Bounds on the charge gap of a 10-site piece of the triangular lattice in the Hubbard model

The sites, with one orbital each, lie on a triangular grid:

 1   2   3
   4   5   6   7
         8   9  10

The 17 nearest-neighbour bonds are 1–2–3, 4–5–6–7, 8–9–10, 1–4, 2–4, 2–5, 3–5, 3–6, 5–8, 6–8, 6–9, 7–9 and 7–10. The Hamiltonian is H = −t Σ hᵢⱼ + Σ εᵢnᵢ + U Σ nᵢ↑nᵢ↓, where hᵢⱼ = Σσ (c†ᵢσ cⱼσ + h.c.) hops along a bond. Here t = −1 and U = 8, so energies are in units of |t|. The site energy εᵢ is 3 on sites 2 and 9, and 0 elsewhere.

E(N) is the lowest energy of this finite lattice model with N electrons and any spin. We bound Δ = E(11) + E(9) − 2E(10).

Bounds are rounded outwards (lower ones down, upper ones up). Differences and percentages come from the printed numbers.

The one-electron levels are −1.8919, −1.8675, −0.8930, −0.5419, −0.3943, 0.3811, 0.5955, 1.6249, 4.2082 and 4.7789, so 10 free electrons close a shell below a gap of 0.7754. Site by site, the frontier orbitals are (0.48, −0.15, 0.39, −0.04, −0.31, 0.31, 0.04, −0.39, 0.15, −0.48) at −0.3943 and (0.37, −0.33, −0.11, 0.47, 0.14, 0.14, 0.47, −0.11, −0.33, 0.37) at 0.3811.

energy | N = 9 | N = 10 | N = 11 | second difference
free electrons | −10.7829 | −11.1772 | −10.7961 | 0.7754
least interaction energy | 0 | 0 | 8 | 8
best determinant found (upper bounds) | −0.512 | 2.695 | 8.945 | 3.043
Lanczos vector (upper bounds) | −1.445 | 1.803 | 7.468 | 2.417

The Lanczos vectors have spins 1/2, 0 and 1/2. To prove Δ > 0, lower bounds on E(9) and E(11) must add up to more than 2×(1.803) = 3.606. For each N we minimize ⟨H⟩ over moments for which ⟨A†B⟩ is a positive semidefinite matrix and ⟨A†(Σnᵢ − N)⟩ = 0, averaging over the symmetry (1↔10, 2↔9, 3↔8, 4↔7, 5↔6), and verify the dual solution in interval arithmetic. For N = 9 and 11 every multiplet has a member with total Sᶻ = ½, so that is fixed too. Rung 0 draws A and B from 1, cᵢσ, nᵢ, nᵢ↑nᵢ↓, cᵢ↑cᵢ↓ and the spins Sᵢ, and each later rung adds a family, all together with adjoints, spin-rotated images and i ↔ j.

rung | added | most moments | seconds | E(9) ≥ | E(10) ≥ | E(11) ≥ | Δ ≥ | Δ ≤
0 | – | 325 | 0.1 | −10.103 | −8.292 | −0.790 | −14.499 | 22.607
1 | nᵢ↓cᵢ↑ on the 10 sites | 465 | 0.2 | −3.988 | −0.535 | 5.345 | −2.249 | 7.093
2 | Sᶻᵢcⱼ↑ + S⁻ᵢcⱼ↓ on the 17 bonds | 1544 | 2.9 | −2.332 | 0.971 | 6.615 | 0.677 | 4.081
3 | Sᶻᵢcₖ↑ + S⁻ᵢcₖ↓ on the 15 pairs i, k two bonds apart | 3307 | 23 | −2.186 | 1.235 | 6.860 | 1.068 | 3.553

Rung 2 is the first to prove Δ > 0. By the last, 10 electrons are favoured over both 9 and 11 for every chemical potential between 1.803 + 2.186 = 3.989 and 6.860 − 1.803 = 5.057. From rung 3 on, the interaction provably widens the free gap of 0.7754. The last brackets on the three energies are 0.741, 0.568 and 0.608 wide, which makes that on Δ 2.485 wide, or 103% of the trial states' |Δ|.

Rung 2 gives these bounds when it is told less about the sector.

rung 2 with | E(9) ≥ | E(10) ≥ | E(11) ≥ | Δ ≥ | Δ ≤
no condition on Sᶻ | −2.358 | 0.971 | 6.575 | 0.611 | 4.081
only ⟨Σnᵢ⟩ = N | −2.358 | 0.971 | 6.575 | 0.611 | 4.081

These are some of the last rung's uncertified moments, with the symmetry-averaged trial states' in brackets.

moment | N = 9 | N = 10 | N = 11
⟨n₁⟩ | 0.973 (1.002) | 1.027 (1.035) | 1.071 (1.051)
⟨n₂⟩ | 0.670 (0.633) | 0.893 (0.923) | 0.948 (0.933)
⟨n₃⟩ | 0.950 (0.943) | 1.033 (1.022) | 1.143 (1.161)
⟨n₄⟩ | 0.959 (0.971) | 1.017 (1.006) | 1.111 (1.076)
⟨n₅⟩ | 0.948 (0.952) | 1.031 (1.013) | 1.226 (1.279)
Σ⟨nᵢ↑nᵢ↓⟩ | 0.346 (0.347) | 0.583 (0.485) | 1.425 (1.457)

Around other electron numbers, rung 2 gives:

N | E(N) ≥ | E(N) ≤ | Δ ≥ | trial Δ | Δ ≤
6 | −6.582 | −6.006 | – | – | –
7 | −6.062 | −5.360 | −0.657 | 0.483 | 1.887
8 | −4.795 | −4.231 | 0.068 | 1.657 | 2.785
9 | −2.332 | −1.445 | −0.934 | 0.462 | 2.236
10 | 0.971 | 1.803 | 0.677 | 2.417 | 4.081
11 | 6.615 | 7.468 | −0.801 | 0.771 | 2.477
12 | 13.164 | 13.904 | −0.886 | 0.450 | 1.930
13 | 20.307 | 20.790 | −0.532 | 0.480 | 1.446
14 | 27.884 | 28.156 | – | – | –